Casimir bounds for a Heisenberg magnet on a graph of nine sites and nine bonds

Site i has spin sᵢ and spin vector Sᵢ (ħ = 1). Enclose the lowest eigenvalue E₀ of
  (a) H = S₁·S₂ + S₂·S₃ + S₃·S₄ + S₃·S₅ + S₄·S₆ + S₅·S₇ + S₆·S₈ + S₇·S₈ + S₈·S₉, with spin 1/2 on sites 1, 3, 4, 5, 6 and 7; 1 on sites 2, 8 and 9
  (b) H = 2S₁·S₂ + S₂·S₃ + 2S₃·S₄ + 2S₃·S₅ + 2S₄·S₆ + 2S₅·S₇ + S₆·S₈ + S₇·S₈ + 2S₈·S₉, with all spins 3/2
  (c) H = S₁·S₂ + S₂·S₃ + S₃·S₄ + S₃·S₅ + S₄·S₆ + S₅·S₇ + S₆·S₈ + S₇·S₈ + S₈·S₉, with all spins 1
  (d) H = S₁·S₂ + 2S₂·S₃ + 5S₃·S₄ + 2S₃·S₅ + S₄·S₆ + S₅·S₇ + 5S₆·S₈ + 5S₇·S₈ + 2S₈·S₉, with all spins 3/2

Bounds are rounded outwards (lower ones down, upper ones up). Percentages come from the rounded numbers as printed.

(a) Giving each term its own lowest eigenvalue, E₀ ≥ −9. Larger blocks can do better, and the addition of angular momenta solves some of them.

If the spins of two groups of sites add up to p ≥ q, the scalar product of their spin vectors is at least −q(p + 1). Allowing stars (a site with some of its neighbours), write H as the sum of the left sides in
  S₂·(S₁ + S₃) ≥ −1·2 = −2
  S₄·(S₃ + S₆) ≥ −(1/2)·2 = −1
  S₅·(S₃ + S₇) ≥ −1
  S₈·(S₆ + S₇ + S₉) ≥ −1·3 = −3
So E₀ ≥ −7.

For an upper bound, take the state with
  S₁ + S₃ (spin 1) and S₂ coupled to spin 0, with scalar product −2
  S₅ + S₈ (spin 3/2) and S₇ + S₉ (spin 3/2) coupled to spin 0, with scalar product −15/4
  the singlet S₄·S₆ = −3/4
In a group of sites at its largest spin p, Sᵢ acts as sᵢ/p times the group's spin, and an inner bond gives sᵢsⱼ. A bond between separate factors of the state gives ⟨Sᵢᶻ⟩⟨Sⱼᶻ⟩. This gives ⟨H⟩ = −1 − 1 − 3/4 − 5/12 − 5/6 − 5/3 = −17/3 ≤ −5.6666.

Hence −7 ≤ E₀ ≤ −5.6666, a gap of 24% of the trial energy's depth below the spectrum's mean (at 0). Numerically (uncertified) E₀ ≈ −6.3270, so the lower bound has 50% of the slack.

(b) Term by term, E₀ ≥ −225/4.

Allowing stars, write H as the sum of the left sides in
  S₁·S₂ ≥ −(3/2)·(5/2) = −15/4
  S₈·S₉ ≥ −15/4
  S₂·(S₁ + S₃) ≥ −(3/2)·4 = −6
  2S₄·(S₃ + S₆) ≥ −2·(3/2)·4 = −12
  2S₅·(S₃ + S₇) ≥ −12
  S₈·(S₆ + S₇ + S₉) ≥ −(3/2)·(11/2) = −33/4
The shared terms add up: 1 + 1 = 2 for S₁·S₂, S₈·S₉. So E₀ ≥ −183/4 = −45.75.

For an upper bound, take the state with
  S₃ + S₆ + S₇ (spin 9/2) and S₄ + S₅ (spin 3) coupled to spin 3/2 up, with scalar product −33/2 and ⟨S₃ᶻ⟩ = ⟨S₆ᶻ⟩ = ⟨S₇ᶻ⟩ = 11/10, ⟨S₄ᶻ⟩ = ⟨S₅ᶻ⟩ = −9/10
  the singlet S₁·S₂ = −15/4
  S₈ᶻ = −3/2, S₉ᶻ = 3/2
The moments follow from a rule: if spins p and q are coupled to total spin S with Sᶻ = S, the first has the mean z component [S(S+1) + p(p+1) − q(q+1)]/(2S + 2). This gives ⟨H⟩ = 2·(−15/4) + 2·(−11/4) + 2·(−11/4) + 2·(−11/4) + 2·(−11/4) + (11/10)·(−3/2) + (11/10)·(−3/2) + 2·(−3/2)·(3/2) = −373/10 = −37.3.

Hence −45.75 ≤ E₀ ≤ −37.3, a gap of 23% of the trial energy's depth below the spectrum's mean (at 0).

(c) Term by term, E₀ ≥ −18.

Allowing stars, write H as the sum of the left sides in
  S₂·(S₁ + S₃) ≥ −1·3 = −3
  S₄·(S₃ + S₆) ≥ −3
  S₅·(S₃ + S₇) ≥ −3
  S₈·(S₆ + S₇ + S₉) ≥ −1·4 = −4
So E₀ ≥ −13.

For an upper bound, take the state with
  S₃ and S₄ + S₅ (spin 2) coupled to spin 1 down, with scalar product −3 and ⟨S₃ᶻ⟩ = 1/2, ⟨S₄ᶻ⟩ = ⟨S₅ᶻ⟩ = −3/4
  S₆ + S₇ + S₉ (spin 3) and S₈ coupled to spin 2 up, with scalar product −4 and ⟨S₆ᶻ⟩ = ⟨S₇ᶻ⟩ = ⟨S₉ᶻ⟩ = 8/9, ⟨S₈ᶻ⟩ = −2/3
  the singlet S₁·S₂ = −2
This gives ⟨H⟩ = −2 − 3/2 − 3/2 + (−3/4)·(8/9) + (−3/4)·(8/9) − 4/3 − 4/3 − 4/3 = −31/3 ≤ −10.3333.

Hence −13 ≤ E₀ ≤ −10.3333, a gap of 26% of the trial energy's depth below the spectrum's mean (at 0). Numerically E₀ ≈ −12.2057, so the upper bound has 70% of the slack.

(d) Term by term, E₀ ≥ −90.

Allowing stars, write H as the sum of the left sides in
  S₁·S₂ ≥ −(3/2)·(5/2) = −15/4
  3S₃·S₄ ≥ −3·(3/2)·(5/2) = −45/4
  2S₃·(S₂ + S₄ + S₅) ≥ −2·(3/2)·(11/2) = −33/2
  S₆·(S₄ + S₈) ≥ −(3/2)·4 = −6
  S₇·(S₅ + S₈) ≥ −6
  2S₈·(S₆ + S₇) ≥ −2·(3/2)·4 = −12
  2S₈·(S₆ + S₇ + S₉) ≥ −33/2
Here 3 + 2 = 5 for S₃·S₄; 1 + 2 + 2 = 5 for S₆·S₈, S₇·S₈. So E₀ ≥ −72.

For an upper bound, take the state with
  S₃ and S₂ + S₄ + S₅ (spin 9/2) coupled to spin 3 down, with scalar product −33/4 and ⟨S₂ᶻ⟩ = ⟨S₄ᶻ⟩ = ⟨S₅ᶻ⟩ = −11/8, ⟨S₃ᶻ⟩ = 9/8
  S₈ and S₆ + S₇ + S₉ (spin 9/2) coupled to spin 3 up, with scalar product −33/4 and ⟨S₆ᶻ⟩ = ⟨S₇ᶻ⟩ = ⟨S₉ᶻ⟩ = 11/8, ⟨S₈ᶻ⟩ = −9/8
  S₁ᶻ = 3/2
This gives ⟨H⟩ = (3/2)·(−11/8) + 2·(−11/4) + 5·(−11/4) + 2·(−11/4) + (−11/8)·(11/8) + (−11/8)·(11/8) + 5·(−11/4) + 5·(−11/4) + 2·(−11/4) = −2035/32 ≤ −63.5937.

Hence −72 ≤ E₀ ≤ −63.5937, a gap of 13% of the trial energy's depth below the spectrum's mean (at 0).